Lehmann's bounds on two ¹Σ⁺ levels of LiHeH⁴⁺ (line with spacings R and 2R, R = 1.25 bohr)

Two electrons move in the continuum around fixed nuclei: He, Li and H lie on a line in that order, with spacings R and 2R, where R = 1.25. In atomic units Ĥ = h₁ + h₂ + 1/r₁₂, with h = −∇²/2 − 2/r_He − 3/r_Li − 1/r_H. Energies omit the nuclear repulsion, 6/1.25 + 3/2.5 + 2/3.75 ≈ 6.533. The point group is C∞v, of whose rotations about the z axis only multiples of 45° are used to sort the states. In the sector ¹Σ⁺ (totally symmetric), the levels are E₀ ≤ E₁ ≤ …, with each multiplet counted once. Enclose the lowest few together.

Energy bounds are rounded outwards (lower ones and ρ down, upper ones up), and certified gaps are rounded up. The height above E₀ and its percentage come from the printed bounds.

The states of h below −0.86 are counted by the eigenvalues above 1 of its Birman–Schwinger kernel. Expanding that in 1950 Sturmians, with a bound on the rest, shows that eigenvalue number 31 is at most 0.975, so there are only 30: 10×σ + 6×π + 3×δ + φ. Gaussian orbitals |i⟩ approximate those, and 4×σ + 2×π more allow for correlation. Bounds on their residuals prove h ≥ Σ eᵢ|i⟩⟨i| − 0.86(1 − P), where P projects on all 38. These are the main ones used below, with their radius about the centre of charge, their mean inverse distance from each kind of centre (which shows where they sit) and their e:

orbital | √⟨r²⟩ | ⟨1/r_He⟩ | ⟨1/r_Li⟩ | ⟨1/r_H⟩ | e
1σ | 0.612 | 0.90 | 2.90 | 0.39 | −6.568
2σ | 1.35 | 2.10 | 1.06 | 0.29 | −4.319
3σ | 1.86 | 0.44 | 0.80 | 0.69 | −2.581
4σ | 2.2 | 0.61 | 0.61 | 0.60 | −2.073
5σ | 2.5 | 0.71 | 0.65 | 0.38 | −1.839
6σ | 2.8 | 0.53 | 0.55 | 0.66 | −1.624

Without repulsion a configuration has its bare energy, the sum of its e. A state with an electron outside P is only known to lie above −6.568 − 0.86 = −7.428, a ceiling on every bound from these orbitals. Bazley's projection restores part of the repulsion: by Cauchy–Schwarz, 1/r₁₂ is at least the operator that is (Q r₁₂ Q)⁻¹ on a set Q of configurations and 0 elsewhere, so that replacement lowers every level.

Alone in Q, a configuration is lifted by 1/⟨r₁₂⟩, which is less than its true ⟨1/r₁₂⟩, while the others stay at their bare energies. The lowest few are:

sector | configuration | bare | ⟨r₁₂⟩ | bare + 1/⟨r₁₂⟩ | ⟨1/r₁₂⟩
¹Σ⁺ | (1σ)² | −6.568 − 6.568 = −13.136 | 0.7614 | −11.82 | 1.81
¹Σ⁺ | 1σ 2σ | −6.568 − 4.319 = −10.887 | 1.217 | −10.07 | 1.12
¹Σ⁺ | 1σ 3σ | −6.568 − 2.581 = −9.149 | 1.837 | −8.60 | 0.754
¹Σ⁺ | 1σ 4σ | −6.568 − 2.073 = −8.641 | 2.107 | −8.17 | 0.594
¹Σ⁺ | (2σ)² | −4.319 − 4.319 = −8.638 | 1.080 | −7.71 | 1.31
¹Σ⁺ | 1σ 5σ | −6.568 − 1.839 = −8.407 | 2.265 | −7.97 | 0.656
¹Σ⁺ | 1σ 6σ | −6.568 − 1.624 = −8.192 | 2.666 | −7.82 | 0.525

That projection supplies a ρ ≤ Eₙ. Take the lowest n Ritz functions ψ of K correlated Gaussians, with upper bounds λ and residuals r = (Ĥ − λ)ψ. If their matrix of (Ĥ − x)(Ĥ − ρ) has k negative eigenvalues, then at least k levels lie between x and ρ, so Eₙ₋ₖ > x. That is Lehmann's bound. Even with half its kinetic energy, h is certified to stay above −12.1. So with T the electrons' kinetic energy and any s > 0, Ĥ + c ≥ (T + s)/2 for c = 24.2 + s/2. Dividing the product by Ĥ + c gives a weighted bound, in which (ρ + c)μ takes the place of ‖r‖² when x is near λ, for a certified μ ≥ 2⟨r|(T + s)⁻¹|r⟩. For comparison, "one by one" estimates the gap from applying that to single functions from the top down, each taking as its ρ the better of the result for the level above and Bazley's bound on it.

¹Σ⁺ has 14·15/2 (σ⊗σ) + 8·9/2 (π⊗π) + 3·4/2 (δ⊗δ) + 1·2/2 (φ⊗φ) = 148 configurations. With Q made from the lowest orbitals:

orbitals | size of Q | E₀ ≥ | E₁ ≥ | E₂ ≥
1 | 1 | −11.823 | −10.887 | −9.149
2 | 3 | −11.789 | −10.001 | −9.149
4 | 4 | −11.782 | −10.001 | −9.149
5 | 7 | −11.759 | −9.999 | −8.641
7 | 16 | −11.749 | −9.969 | −8.578
12 | 25 | −11.740 | −9.964 | −8.559
18 | 47 | −11.733 | −9.961 | −8.555
30 | 83 | −11.726 | −9.952 | −8.550
34 | 113 | −11.709 | −9.926 | −8.546
38 | 148 | −11.620 | −9.874 | −8.522

Take n = 2, ρ = −8.522, s = 5 and c = 26.7. In brackets is each Ritz value's gap to its weighted lower bound, with both rounded outwards:

K | λ₀ | λ₁ | seconds
8 | −11.428 (0.859) | −9.697 (2.384) | 0.1
16 | −11.482 (0.240) | −9.775 (0.668) | 0.3
32 | −11.496 (0.047) | −9.796 (0.161) | 0.7
64 | −11.4995 (0.0052) | −9.800 (0.021) | 1.6
128 | −11.49983 (0.00045) | −9.8013 (0.0020) | 5.4
256 | −11.499857 (0.000040) | −9.80142 (0.00019) | 21

At K = 256, the certified gaps compare with the estimates from the matrix's diagonal alone:

level | ‖r‖²/(ρ − λ) | unweighted gap | μ(ρ + c)/(ρ − λ) | weighted gap | one by one
E₀ | 0.440/2.977857 ≈ 0.15 | 0.15 | 6.32×10⁻⁶·18.178/2.977857 ≈ 3.9×10⁻⁵ | 0.000040 | 6.3×10⁻⁵
E₁ | 0.474/1.27942 ≈ 0.37 | 0.38 | 1.31×10⁻⁵·18.178/1.27942 ≈ 0.00019 | 0.00019 | 0.00019

level | leading configurations (uncertified) | best enclosure | height above E₀
E₀ | (1σ)² 94% | [−11.499897, −11.499857] | —
E₁ | 1σ 2σ 93% | [−9.80161, −9.80142] | [1.698247, 1.698477] (±0.0068%)